Young-diagram inequalities for an SU(4) strip with three sites and one hexagon per cell

For each n ∈ ℤ, the sites aₙ, bₙ and cₙ have four states (colours), P swaps two sites, and

H = Σₙ [2 [P(aₙ, bₙ) + P(bₙ, bₙ₊₁)] + P(aₙ, cₙ) + P(cₙ, aₙ₊₂)].

Bound the ground-state energy per cell, e, in exact rationals.

Bounds are rounded outwards (lower ones down, upper ones up), but values after ≈ are rounded to the nearest. The gap and percentages come from the printed bounds.

Averaged over n, let x = ⟨P(aₙ, bₙ)⟩, y = ⟨P(aₙ, cₙ) + P(cₙ, aₙ₊₂)⟩/2 and z = ⟨P(bₙ, bₙ₊₁)⟩, so that e = 2x + 2y + 2z. A block here is two groups of sites, with one coupling inside each and one between them. The sum P(A) of all swaps in a group equals Σ(column − row) over the boxes of its Young diagram, which has at most four rows and is written by row lengths. The swaps across are P(A; B) = P(A ∪ B) − P(A) − P(B), and α⊗β → γ gives the diagrams of A, B and A ∪ B. A block's lowest level, averaged over its images under the lattice's symmetries, is a linear inequality on the means, and a linear program combines these.

Single bonds give x ≥ −1, y ≥ −1 and z ≥ −1, so e ≥ −2 − 2 − 2 = −6. Such blocks of three, four, five or six gain nothing in x, y and z alone.

Bring in the uncoupled p = ⟨P(bₙ, cₙ) + P(cₙ, bₙ₊₂)⟩/2, which must cancel in the end:
- 2P(b₁, c₁; a₁) − P(b₁, c₁) is least for [11]⊗[1] → [111], at 2(−3 + 1) − (−1) = −3, tied with [2]⊗[1] → [21], so 2x + 2y − p ≥ −3.
- P(c₁, b₂, a₃, c₃, b₄; b₃) is least for [221]⊗[1] → [2211], at −5 + 2 = −3, tied with [311]⊗[1] → [3111], so x + 2z + 2p ≥ −3.
Then e = (4/5)(2x + 2y − p) + (2/5)(x + 2z + 2p) + (2/5)y + (6/5)z ≥ −12/5 − 6/5 − 2/5 − 6/5 = −26/5 = −5.2. An optimal point is x = −3/5, y = −1, z = −1, p = −1/5.

Bring in the uncoupled q = ⟨P(aₙ, bₙ₊₁) + P(bₙ, aₙ₊₁)⟩/2, r = ⟨P(aₙ, aₙ₊₂)⟩ and t = ⟨P(bₙ, bₙ₊₂)⟩, which must cancel in the end:
- P(b₁, c₁, b₂, a₃; a₁, b₃) is least for [211]⊗[2] → [2211], at −5 + 2 − 1 = −4, tied with [22]⊗[11] → [2211], [22]⊗[2] → [222] and [31]⊗[11] → [3111], so 2x + y + z + p + q + r + t ≥ −4.
- P(a₁, b₁, a₂, a₃, b₃; b₂) is least for [221]⊗[1] → [2211], at −5 + 2 = −3, tied with [311]⊗[1] → [3111], so x + 2z + 2q ≥ −3.
- 3P(b₁, a₂, b₃; b₂) − P(b₁, a₂, b₃) is least for [111]⊗[1] → [1111], at 3(−6 + 3) − (−3) = −6, tied with [21]⊗[1] → [211] and [3]⊗[1] → [31], so 3x + 6z − 2q − t ≥ −6.
- P(a₁, b₁, a₃, b₃; c₁, b₂) is least for [211]⊗[2] → [2211], at −5 + 2 − 1 = −4, tied with [22]⊗[11] → [2211], [22]⊗[2] → [222] and [31]⊗[11] → [3111], so y + z + p + q ≥ −2.
- 2P(a₁, a₃; c₁) − P(a₁, a₃) is least for [11]⊗[1] → [111], at 2(−3 + 1) − (−1) = −3, tied with [2]⊗[1] → [21], so 4y − r ≥ −3.
Then e = (1/4)(2x + y + z + p + q + r + t) + (1/3)(2x + 2y − p) + (1/12)(x + 2z + 2q) + (1/4)(3x + 6z − 2q − t) + (1/12)(y + z + p + q) + (1/4)(4y − r) ≥ −1 − 1 − 1/4 − 3/2 − 1/6 − 3/4 = −14/3 ≈ −4.6667. An optimal point is x = −1, y = −2/3, z = −2/3, p = −1/3, q = −1/3, r = 1/3, t = −1/3.

All two-group blocks of up to six among nine consecutive sites (ordered a₁, b₁, c₁, a₂, …), with 18 unknowns, stay at −14/3. The uncoupled p, q, r and t were picked with hindsight, by trying subsets of the means in this program's certificate.

From above, take products of antisymmetrized blocks. A swap is −1 inside one, and between blocks its mean is the chance of equal colours. Periods of 1, 2, 3 and 4 cells were searched.
- Single sites, repeated every two cells: give colour 1 to a₁, a₂, colour 2 to b₁, c₁, c₂ and colour 3 to b₂. Then x = 0, y = 0 and z = 0, so e ≤ 0.
- Pairs, repeated every two cells: antisymmetrize a₁b₁ in colours {1, 2} and a₂b₂ in colours {3, 4}; give colour 1 to c₂ and colour 3 to c₁. Then x = −1, y = 0 and z = 0, so e ≤ −2.
- Up to four sites, repeated every four cells: antisymmetrize a₁b₁a₂b₂ in a singlet, c₁a₃b₃c₃ in a singlet and c₂a₄b₄c₄ in a singlet. Then x = −1, y = (4×1/4 − 4×1)/8 = −3/8 and z = (−1 + 3×1/4)/4 = −1/16, so e ≤ −23/8 = −2.875.

Numerically, weighted clusters of 8 sites certify e ≥ −4.578 (0.9 s for the best cluster tried), and a matrix-product state of bond dimension 32 certifies e ≤ −3.608 (15 s). The gap between the rational bounds −14/3 and −23/8 is 1.79, about 35% of the best upper bound's depth below the infinite-temperature energy of 1.5.

The matrix-product state has x = −0.803, y = −0.520, z = −0.481, p = −0.115, q = −0.082, r = 0.232 and t = 0.213 (uncertified).